Exactly solvable pieces for the spin-1/2 Heisenberg model on the triangle-decorated Shastry–Sutherland lattice, J = (1, 1, 1, 1, 1)

Spins 1/2 sit on the infinite Shastry–Sutherland lattice with an extra site joined to both ends of every bond. Its 2D cell has 14 sites (A1 to A4, B1 to B8, C1, C2), and A2(0,1) is A2 shifted by (0,1) cells. Each cell's 30 bonds form five symmetry classes:
class 1, J₁ = 1: A1–A2, A1–A2(0,1), A1–A3, A1–A3(−1,0), A2–A4, A2–A4(−1,0), A3–A4, A3–A4(0,1) (original bonds, making a connected net)
class 2, J₂ = 1: A1–B2, A1–B3, A2–B1, A2–B5, A3–B7, A3–B8, A4–B4(1,0), A4–B6 (making three-site paths)
class 3, J₃ = 1: A1–B5, A1–B8, A2–B3(0,−1), A2–B4, A3–B2(1,0), A3–B6(0,1), A4–B1, A4–B7 (making three-site paths)
class 4, J₄ = 1: A1–A4(−1,1), A2–A3 (original bonds, making dimers)
class 5, J₅ = 1: A1–C2, A2–C1, A3–C1, A4–C2(1,−1) (making three-site paths)
H = Σ J Sᵢ·Sⱼ counts each bond once, with ħ = 1. Bound the ground-state energy per site, e.

Decimal bounds are rounded outwards (lower ones down, upper ones up). Gaps and percentages come from the printed numbers.

Let cₖ be the mean of ⟨S·S⟩ over class k. The classes have 4/7, 4/7, 4/7, 1/7 and 2/7 bonds per site, so e = (4/7)c₁ + (4/7)c₂ + (4/7)c₃ + (1/7)c₄ + (2/7)c₅. An operator inequality on a small piece, averaged over its symmetry copies, constrains c₁, c₂, c₃, c₄ and c₅ in any state. Minimizing e under such constraints gives a lower bound. A piece's sites are numbered as listed, and a sum of spins shares its letter with its quantum number.

Single bonds allow −3/4 ≤ c₁, c₂, c₃, c₄, c₅ ≤ 1/4, so e ≥ −45/28, with the optimum c = (−3/4, −3/4, −3/4, −3/4, −3/4).

Stars.
(a) On the six-arm star {A1, B2, B3, B5, B8, C2, A4(−1,1)}, K = S₂+…+S₇ and T = S₁+K give S₁·K = (1/2)T(T+1) − (1/2)K(K+1) − 3/8, with minimum −2 at (K, T) = (3, 5/2) (next −3/2 at (2, 3/2), then −1 at (1, 1/2)). Its bonds 1–2, 1–3 (class 2), 1–4, 1–5 (class 3), 1–7 (class 4) and 1–6 (class 5) give 2c₂ + 2c₃ + c₄ + c₅ ≥ −2, which the last optimum's −9/2 violates.
(b) On the nine-arm star {A1, A2, A3, B2, B3, B5, B8, C2, A2(0,1), A3(−1,0)}, K = S₂+…+S₁₀ and T = S₁+K give S₁·K = (1/2)T(T+1) − (1/2)K(K+1) − 3/8, with minimum −11/4 at (K, T) = (9/2, 4) (next −9/4 at (7/2, 3), then −7/4 at (5/2, 2)). Its bonds 1–2, 1–3, 1–9, 1–10 (class 1), 1–4, 1–5 (class 2), 1–6, 1–7 (class 3) and 1–8 (class 5) give 4c₁ + 2c₂ + 2c₃ + c₅ ≥ −11/4, which the last optimum's −27/4 violates.
By (a) and (b), e = (1/7)(2c₂ + 2c₃ + c₄ + c₅) + (1/7)(4c₁ + 2c₂ + 2c₃ + c₅) ≥ −2/7 − 11/28 = −19/28, now at c = (−1/4, −1/4, −1/2, −1/4, −1/4).

Simplices.
(c) On the triangle {A1, C2, A4(−1,1)}, T = S₁+S₂+S₃ gives S₁·S₂ + S₁·S₃ + S₂·S₃ = (1/2)T(T+1) − 9/8, with minimum −3/4 at T = 1/2 (next 3/4 at 3/2). Its bonds 1–3 (class 4) and 1–2, 2–3 (class 5) give c₄ + 2c₅ ≥ −3/4, which the last optimum's −3/4 just meets.
(d) The triangle {A1, A2, B5} has the levels of (c). Its bonds 1–2 (class 1), 2–3 (class 2) and 1–3 (class 3) give c₁ + c₂ + c₃ ≥ −3/4, which the last optimum's −1 violates.
By (c) and (d), e = (1/7)(c₄ + 2c₅) + (4/7)(c₁ + c₂ + c₃) ≥ −3/28 − 3/7 = −15/28, now at c = (−1/8, −1/4, −3/8, −1/2, −1/8).

Complete multipartite pieces gain nothing, as c = (−1/8, −1/4, −3/8, −1/2, −1/8) still satisfies all 4 inequalities kept for these pieces, which aren't listed here.

Pieces with weighted inner bonds.
(e) On the 7-site piece {A1, B2, B3, B5, B8, C2, A4(−1,1)}, K = S₆+S₇, L = S₂+S₃+S₄+S₅+K and T = S₁+L give 2S₁·L + S₆·S₇ = T(T+1) − L(L+1) + (1/2)K(K+1) − 3/2, with minimum −15/4 at (K, L, T) = (0, 2, 3/2) and (1, 3, 5/2) (next −11/4 at (0, 1, 1/2) and (1, 2, 3/2)). Its bonds 1–2, 1–3 (class 2), 1–4, 1–5 (class 3), 1–7 (class 4) and 1–6, 6–7 (class 5), counted with their weights, give 4c₂ + 4c₃ + 2c₄ + 3c₅ ≥ −15/4, which the last optimum's −31/8 violates.
(f) On the four-triangle windmill {A1, A2, B5, A3, B8, B2, A3(−1,0), B3, A2(0,1)}, K = S₂+S₃, L = S₄+S₅, M = S₆+S₇, N = S₈+S₉, P = K+L+M+N and T = S₁+P give 2S₁·P + S₈·S₉ + S₆·S₇ + S₄·S₅ + S₂·S₃ = T(T+1) − P(P+1) + (1/2)N(N+1) + (1/2)M(M+1) + (1/2)L(L+1) + (1/2)K(K+1) − 15/4, with minimum −4 at (K, L, M, N, P, T) = (0, 0, 0, 1, 1, 1/2), (0, 0, 1, 1, 2, 3/2), (0, 1, 1, 1, 3, 5/2) and (1, 1, 1, 1, 4, 7/2) (next −3), up to swapping like groups of sites. Its four class-1, four class-2 and four class-3 bonds, counted with their weights, give 8c₁ + 6c₂ + 6c₃ ≥ −4, which the last optimum's −19/4 violates.
The new optimum also rests on a piece of an earlier kind.
(g) On the five-arm star {A1, B2, B3, B5, B8, C2}, K = S₂+…+S₆ and T = S₁+K give S₁·K = (1/2)T(T+1) − (1/2)K(K+1) − 3/8, with minimum −7/4 at (K, T) = (5/2, 2) (next −5/4 at (3/2, 1), then −3/4 at (1/2, 0)). Its bonds 1–2, 1–3 (class 2), 1–4, 1–5 (class 3) and 1–6 (class 5) give 2c₂ + 2c₃ + c₅ ≥ −7/4, which the last optimum's −11/8 satisfies.
By (g), (c), (e) and (f), e = (1/42)(2c₂ + 2c₃ + c₅) + (2/21)(c₄ + 2c₅) + (1/42)(4c₂ + 4c₃ + 2c₄ + 3c₅) + (1/14)(8c₁ + 6c₂ + 6c₃) ≥ −1/24 − 1/14 − 5/56 − 2/7 = −41/84, now at c = (0, −1/4, −5/12, 1/12, −5/12).

Trial states give upper bounds.
Point the spins in a plane, with A1 at 0°, A2 at 120°, A3 at 240°, A4 at 0°, B1 at 240°, B2 at 120°, B3 at 120°, B4 at 240°, B5 at 240°, B6 at 240°, B7 at 120°, B8 at 120°, C1 at 0°, C2 at 240°, and turn them by 0° and 120° per cell along the two axes. Then c₁ = (1/4)cos 120°, c₂ = (1/4)cos 120°, c₃ = (1/4)cos 120°, c₄ = (1/4)cos 120° and c₅ = (1/4)cos 120°, so e ≤ −15/56 < −0.2678.
Put A4, B2, B3, B5, B8 and C1 down and A1, A2, A3, B1, B4, B6, B7 and C2 up in every cell. Then 4 of 8, 6 of 8, 6 of 8, 1 of 2 and 3 of 4 bonds are antiparallel, so c = (0, −1/8, −1/8, 0, −1/8) and e ≤ −5/28 < −0.1785.
On each antiparallel bond of class 2, 3 or 5, with i up and j down, now apply exp(−2iθ SˣᵢSʸⱼ), and write s = sin θ, u = cos θ. These gates commute, and a partner of spin S shortens a site's mean spin by u^(2S). Summing 2S over a site's partners gives m = 4 (A1), 3 (A2, A3), 5 (A4), 1 (B1, B4, B6, B7, C2) and 2 (B2, B3, B5, B8, C1). With g = uᵐ⁻¹, a gated bond's ⟨S·S⟩ is multiplied by gᵢgⱼ + s(gᵢ + gⱼ), and any other's by u^(2S) for each partner that its ends don't share:
  c₁ = (1/8)u⁵ − (1/8)u⁸
  c₂ = −(1/16)u³ − (1/16)u⁴ − (1/16)s − (1/8)su − (1/16)su² − (1/16)su³ − (1/16)su⁴
  c₃ = −(1/16)u³ − (1/16)u⁴ − (1/16)s − (1/8)su − (1/16)su² − (1/16)su³ − (1/16)su⁴
  c₄ = (1/8)u⁴ − (1/8)u⁹
  c₅ = −(1/8)u³ − (1/16)u⁴ + (1/16)u⁵ − (1/16)s − (1/8)su − (1/8)su² − (1/16)su⁴
At s = 0.46, c ≈ (0.0207, −0.2231, −0.2231, 0.0348, −0.2349) and e ≤ −0.3052.
Or isolate the three-arm stars {A1, B2, B3, C2} and {A3, B7, B8, C1} and the two-arm stars {A2, B4, B5} and {A4, B1, B6}, repeated in every cell. Rotation-averaged ground states make all other bonds vanish. On {A1, B2, B3, C2}, K = S₂+S₃+S₄ and T = S₁+K give S₁·K = (1/2)T(T+1) − (1/2)K(K+1) − 3/8, with minimum −5/4 at (K, T) = (3/2, 1). On {A2, B4, B5}, K = S₂+S₃ and T = S₁+K give S₁·K = (1/2)T(T+1) − (1/2)K(K+1) − 3/8, with minimum −1 at (K, T) = (1, 1/2). So e ≤ (−2 × 5/4 − 2 × 1)/14 = −9/28 < −0.3214.

Each row keeps the pieces above it, except in the last column. Gaps run from the exact fractions above to the −9/28 of the product of pieces, relative to its magnitude.
pieces added | inequalities kept for these pieces (the strongest for each left side) | e ≥ | gap | e ≥ from these and single bonds
single bonds | 10 | −1.6072 | 400% | −1.6072
stars | 78 | −0.6786 | 111% | −0.6786
simplices | 3 | −0.5358 | 67% | −0.5358
complete multipartite pieces | 4 | −0.5358 | 67% | −1.2500
pieces with weighted inner bonds | 301 | −0.4881 | 52% | −0.4988
The last column also rests on:
  c₁ + c₂ + c₃ + c₄ ≥ −2, from equal weights on the square {A1, A2, A3, B5} (opposite corners first)
  4c₁ + 2c₅ ≥ −5/2, from equal weights on the complete bipartite graph of 2 + 3 sites {A1, A4(−1,1), C2, A2(0,1), A3(−1,0)}
  c₁ + c₂ + c₃ + c₄ + 2c₅ ≥ −3/2, from weights 1 (1–2, 1–3, 1–4, 1–5, 2–3, 4–5) on the bow tie {A1, A2, B5, C2, A4(−1,1)}
  for complete multipartite pieces, e = (3/7)c₂ + (3/7)c₃ + (1/14)c₅ + (1/7)(c₁ + c₂ + c₃ + c₄) + (3/28)(4c₁ + 2c₅) ≥ −9/28 − 9/28 − 3/56 − 2/7 − 15/56 = −5/4
  for pieces with weighted inner bonds, e = (3/203)(−c₄) + (20/203)(c₁ + c₂ + c₃ + c₄ + 2c₅) + (6/203)(4c₂ + 4c₃ + 2c₄ + 3c₅) + (12/203)(8c₁ + 6c₂ + 6c₃) ≥ −3/812 − 30/203 − 45/406 − 48/203 = −405/812
Of the inequalities kept in all rows together, 376 aren't printed above, as no bound in the table needs them.

So −0.4881 ≤ e ≤ −0.3214. With e ≤ −9/28, single bonds and the lettered inequalities force c₅ ≥ −0.500.